Bottom of the lowest band, from local energies, in a tetragonal lattice with space group P4/nmm

A particle in the infinite continuum has H = −∇² + V, where

V = 2 C₁ + 3 C₂ − 2 C₃
C₁ = cos z
C₂ = sin x sin y
C₃ = sin x sin z + sin y sin z

The coordinates are the phases bᵢ·r of the cell's reciprocal basis, so ∇² = ∂x² + ∂y² + 1.5∂z², with energies in units of ħ²b₁²/2m. Reciprocal vectors G = (h, j, l) have integer entries, and |G|² = h² + j² + 1.5l². Bound the least energy E₀, which is measured from V's mean.

Bounds are rounded outwards (lower ones down, upper ones up). Percentages come from the printed numbers.

Term by term V ≥ −(2×1 + 3×1 + 2×2) = −9, and subdividing the cell proves V ≥ v = −5.01. To improve on E₀ ≥ −5.01, write H = (∇ + ∇S)†·(∇ + ∇S) + ε, with S real and periodic. Here ε = V + ∇²S − |∇S|² is the local energy of exp(−S). The first term is nonnegative and annihilates exp(−S), so min ε ≤ E₀ ≤ max ε (Barta).

Build S from C₁, C₂ and C₃. Each symmetrized wave C below has −∇²C = tC, so its coefficient in ∇Cᵢ·∇Cⱼ is that in CᵢCⱼ times (tᵢ + tⱼ − t)/2.

wave | t | size at most
C₁ | 1.5 | 1
C₂ | 2 | 1
C₃ | 2.5 | 2
C₄ = sin x sin y cos z | 3.5 | 1
C₅ = cos 2x + cos 2y | 4 | 2
C₆ = cos 2z | 6 | 1
C₇ = cos 2x sin y sin z + sin x cos 2y sin z | 6.5 | 2
C₈ = sin x sin 2z + sin y sin 2z | 7 | 2
C₉ = cos 2x cos 2y | 8 | 1
C₁₀ = sin x sin y cos 2z | 8 | 1
C₁₁ = cos 2x cos 2z + cos 2y cos 2z | 10 | 2

C₁² = 1/2 + (1/2) C₆, so |∇C₁|² = 3/4 − (3/4) C₆
C₁C₂ = C₄, so ∇C₁·∇C₂ = 0
C₁C₃ = (1/2) C₈, so ∇C₁·∇C₃ = −(3/4) C₈
C₂² = 1/4 − (1/4) C₅ + (1/4) C₉, so |∇C₂|² = 1/2 − (1/2) C₉
C₂C₃ = (1/2) C₃ − (1/2) C₇, so ∇C₂·∇C₃ = (1/2) C₃ + (1/2) C₇
C₃² = 1/2 + C₂ − (1/4) C₅ − (1/2) C₆ − C₁₀ + (1/4) C₁₁, so |∇C₃|² = 5/4 + (3/2) C₂ − (1/8) C₅ + (1/4) C₆ + (3/2) C₁₀ − (5/8) C₁₁

For S = s₁C₁ + s₂C₂ + s₃C₃, ε has mean −0.75 s₁² − 0.5 s₂² − 1.25 s₃², and its terms include C₁ times 2 − 1.5 s₁, C₂ times 3 − 2 s₂ − 1.5 s₃² and C₃ times −2 − 2.5 s₃ − s₂s₃.

The coefficients 4/3, 1.5 and −0.8 would make ∇²S cancel V. Tuned for a term-by-term estimate, S = 0.88 C₂ − 0.59 C₃ gives
ε = −0.822325 + 2 C₁ + 0.71785 C₂ − 0.0058 C₃ + 0.0435125 C₅ − 0.087025 C₆ + 0.5192 C₇ + 0.3872 C₉ − 0.52215 C₁₀ + 0.2175625 C₁₁.
The waves add up to at most 5.287 in size, so E₀ ≥ −6.11, which is no better than v.

Tuned for the true minimum, S = 0.66 C₁ + 0.91 C₂ − 0.3 C₃ gives
ε = −0.85325 + 1.01 C₁ + 1.045 C₂ − 0.977 C₃ + 0.01125 C₅ + 0.3042 C₆ + 0.273 C₇ − 0.297 C₈ + 0.41405 C₉ − 0.135 C₁₀ + 0.05625 C₁₁.
At (0, π/2, π/2), ε ≈ −2.28, and subdivision proves −2.35 ≤ ε ≤ 3.8 everywhere.

Since min ε is concave in S, it can be maximized numerically, and then proved by subdivision. The listed waves join S in order of their terms' sizes in the last ε above. The shortfall is measured from the upper end of −1.8947 ≤ E₀ ≤ −1.8946, which Ritz's method and a Schur complement give in 786 fully symmetric functions (the ground state is positive, so it has that symmetry).

waves in S | rounded coefficients of C₁, C₂, C₃ | E₀ ≥ | relative shortfall | time
C₁, C₂ and C₃ | 0.65, 0.90, −0.29 | −2.342 | 24% | 0.1 s
+ C₇, C₈ | 0.66, 0.92, −0.36 | −2.331 | 23% | 0.2 s
+ C₆, C₉, C₁₀ | 0.81, 1.1, −0.40 | −2.063 | 8.9% | 0.5 s
+ C₄, C₅, C₁₁ | 0.83, 1.1, −0.39 | −2.019 | 6.6% | 0.5 s
+ 11 more from the previous row's ε | 0.92, 1.2, −0.44 | −1.942 | 2.5% | 0.9 s
+ 22 more from the previous row's ε | 0.99, 1.2, −0.46 | −1.910 | 0.81% | 1.9 s

Add one wave to C₁, C₂ and C₃ and optimize again, for six of the eight others. C₆ with a rounded coefficient of 0.026 gives E₀ ≥ −2.304 (removing 8.5% of the shortfall) and C₉ with 0.035 gives −2.264 (17%). C₇, C₈, C₁₀ and C₁₁ each remove little or nothing.

Second-order perturbation theory gives −2²×(1/2)/1.5 − 3²×(1/4)/2 − 2²×(1/2)/2.5 ≈ −3.258, which is provably too low, by about 72% of |E₀|.